Density-matrix conditions for a C₁₂H₁₂ cation with one hexagon in the Hubbard model

The neutral parent is C₁₂H₁₂, with the SMILES [CH2]C(=C)C=C1C([CH2])=CC=CC1=C. Its 12 carbons, numbered in that order, have one π orbital each, and the 12 bonds are 1–2–3, 4–5–6–7, 8–9–10–11–12, 2–4, 5–11 and 6–8. The Hamiltonian is H = −t Σ hᵢⱼ + U Σ nᵢ↑nᵢ↓, where hᵢⱼ = Σσ (c†ᵢσ cⱼσ + h.c.) hops along a bond. Here t = 1 and U = 1.5, so energies are in units of t.

We bound E₀, the lowest energy of this finite lattice model with 11 π electrons and any spin, by minimizing ⟨H⟩ under conditions that every two-electron density matrix obeys. The dual solutions are verified in interval arithmetic.

Bounds are rounded outwards (lower ones down, upper ones up). Gaps, gains and their percentages come from the printed numbers.

The Hückel levels are ±2.309, ±1.759, ±1.414, ±1.183, ±0.416 and 0 (twice), so 11 free electrons leave an open shell, with one in the two orbitals at 0. The best determinant found gives E₀ ≤ −10.5895 and a Lanczos vector of spin 1/2 over 731,808 determinants gives E₀ ≤ −11.0333, a correlation energy of 0.4438.

Averaged over spin rotations and the four permutations of the atoms that preserve H, the one- and two-electron density matrices have 2169 distinct entries, which fix ⟨H⟩ and are tied by ⟨Σnᵢ⟩ = 11 and ⟨c†c(Σnᵢ − 11)⟩ = 0. Condition D asks for ⟨A†A⟩ ≥ 0 for every combination A of products cc, which gives blocks of 78 singlet and 66 triplet pairs. Alone, it lets all 55 electron pairs take the ground state of two electrons with the one-body terms divided by 10. That energy is at least −0.4242 for a singlet and −0.4069 for a triplet, so E₀ ≥ 55×(−0.4242) = −23.3310. This puts 9.74 electrons in one orbital.

Q does the same for c†c†, and G for c†c less a constant, with 144 charge and 144 spin operators. T1 and T2 ask for ⟨A†A + AA†⟩ ≥ 0 with A made of ccc or of c†cc, in which three-electron terms cancel. Here their terms lie on at most two atoms or on one of the 16 connected triples. Symmetry splits the blocks further.

conditions | largest block | seconds | E₀ ≥ | gap/correlation energy
DQ | 43 | 6.0 | −12.259 | 276%
DG | 74 | 16 | −11.247 | 48%
DQG | 74 | 18 | −11.2012 | 38%
DQG + T1 | 83 | 20 | −11.1706 | 31%
DQG + T2 terms within a bond | 74 | 18 | −11.2012 | 38%
DQG + T2 terms on any two atoms | 206 | 24 | −11.1705 | 31%
DQG + T1 + T2 | 257 | 40 | −11.1266 | 21%

The optima found violate the missing conditions by these lowest eigenvalues, for A with a unit vector of coefficients over distinct products of spin orbitals.

optimum | Q (singlet, triplet) | G (charge, spin) | T1 (spin ½, 3/2) | T2 (spin ½, 3/2)
D | −4.1, −4.1 | −8.6, −44 | −3.6, −2.6 | −21, −20
DQ | imposed | −0.29, −0.28 | −0.064, −0.024 | −0.32, −0.26
DG | −0.037, −0.0086 | imposed | −0.022, −0.012 | −0.024, −0.011
DQG | imposed | imposed | −0.0074, −0.010 | −0.012, −0.011
DQG + T1 | imposed | imposed | imposed | −0.012, −0.0077

A most violated T2 operator at the DQG optimum has 11%, 82% and 7% of its weight on one, two and three atoms. Of the 0.0746 that T1 and T2 gain together, T1 alone brings 41% and T2 within bonds 0%. Taking one block out of DQG lowers its unrounded bound by 0.218 for G's spin block, 0.107 for D's singlets, 0.046 for G's charge block, 0.037 for Q's singlets, 0.007 for D's triplets and 0.002 for Q's triplets. Some of the uncertified optimal moments compare with the symmetry-averaged trial state's as follows.

moment | DQ | DQG | all five | trial state
⟨n₁⟩ | 0.907 | 0.934 | 0.939 | 0.987
⟨n₂⟩ | 0.956 | 0.973 | 0.976 | 0.994
⟨n₄⟩ | 0.953 | 0.937 | 0.938 | 0.946
⟨n₅⟩ | 0.974 | 0.979 | 0.978 | 0.993
⟨n₆⟩ | 0.948 | 0.952 | 0.950 | 0.948
⟨n₁↑n₁↓⟩ | 0.035 | 0.084 | 0.092 | 0.116
⟨n₂↑n₂↓⟩ | 0.095 | 0.179 | 0.190 | 0.202
⟨n₄↑n₄↓⟩ | 0.076 | 0.143 | 0.150 | 0.163
⟨n₅↑n₅↓⟩ | 0.091 | 0.175 | 0.184 | 0.200
⟨n₆↑n₆↓⟩ | 0.083 | 0.168 | 0.178 | 0.184
⟨h₁₂⟩ | 1.208 | 1.190 | 1.190 | 1.214
⟨h₂₄⟩ | 0.795 | 0.882 | 0.891 | 0.843
⟨h₄₅⟩ | 1.415 | 1.361 | 1.374 | 1.423
⟨h₅₆⟩ | 0.757 | 0.826 | 0.831 | 0.804
⟨h₆₇⟩ | 1.376 | 1.331 | 1.337 | 1.371
⟨S₁·S₂⟩ | −0.493 | −0.235 | −0.221 | −0.224
⟨S₂·S₄⟩ | −0.199 | −0.119 | −0.112 | −0.092
⟨S₄·S₅⟩ | −0.604 | −0.263 | −0.267 | −0.275
⟨S₅·S₆⟩ | −0.183 | −0.099 | −0.089 | −0.079
natural occupation 5 | 1.876 | 1.768 | 1.756 | 1.854
natural occupation 6 | 0.768 | 0.879 | 0.897 | 1.000
natural occupation 7 | 0.271 | 0.266 | 0.265 | 0.096

As U varies, the first three rungs give these lower bounds.

U | best determinant | trial spin | E₀ ≤ | DQ | DG | DQG | last gap/correlation energy
−4 | −26.346 | 1/2 | −27.767 | −220.926 | −29.238 | −29.112 | 95%
1 | −11.754 | 1/2 | −11.963 | −12.684 | −12.067 | −12.042 | 38%
2 | −9.511 | 1/2 | −10.206 | −11.932 | −10.557 | −10.489 | 41%
4 | −6.404 | 1/2 | −7.767 | −11.116 | −8.729 | −8.571 | 59%
8 | −3.997 | 1/2 | −5.426 | −10.379 | −7.266 | −6.952 | 107%
16 | −2.852 | 3/2 | −3.921 | −9.838 | −6.511 | −6.009 | 195%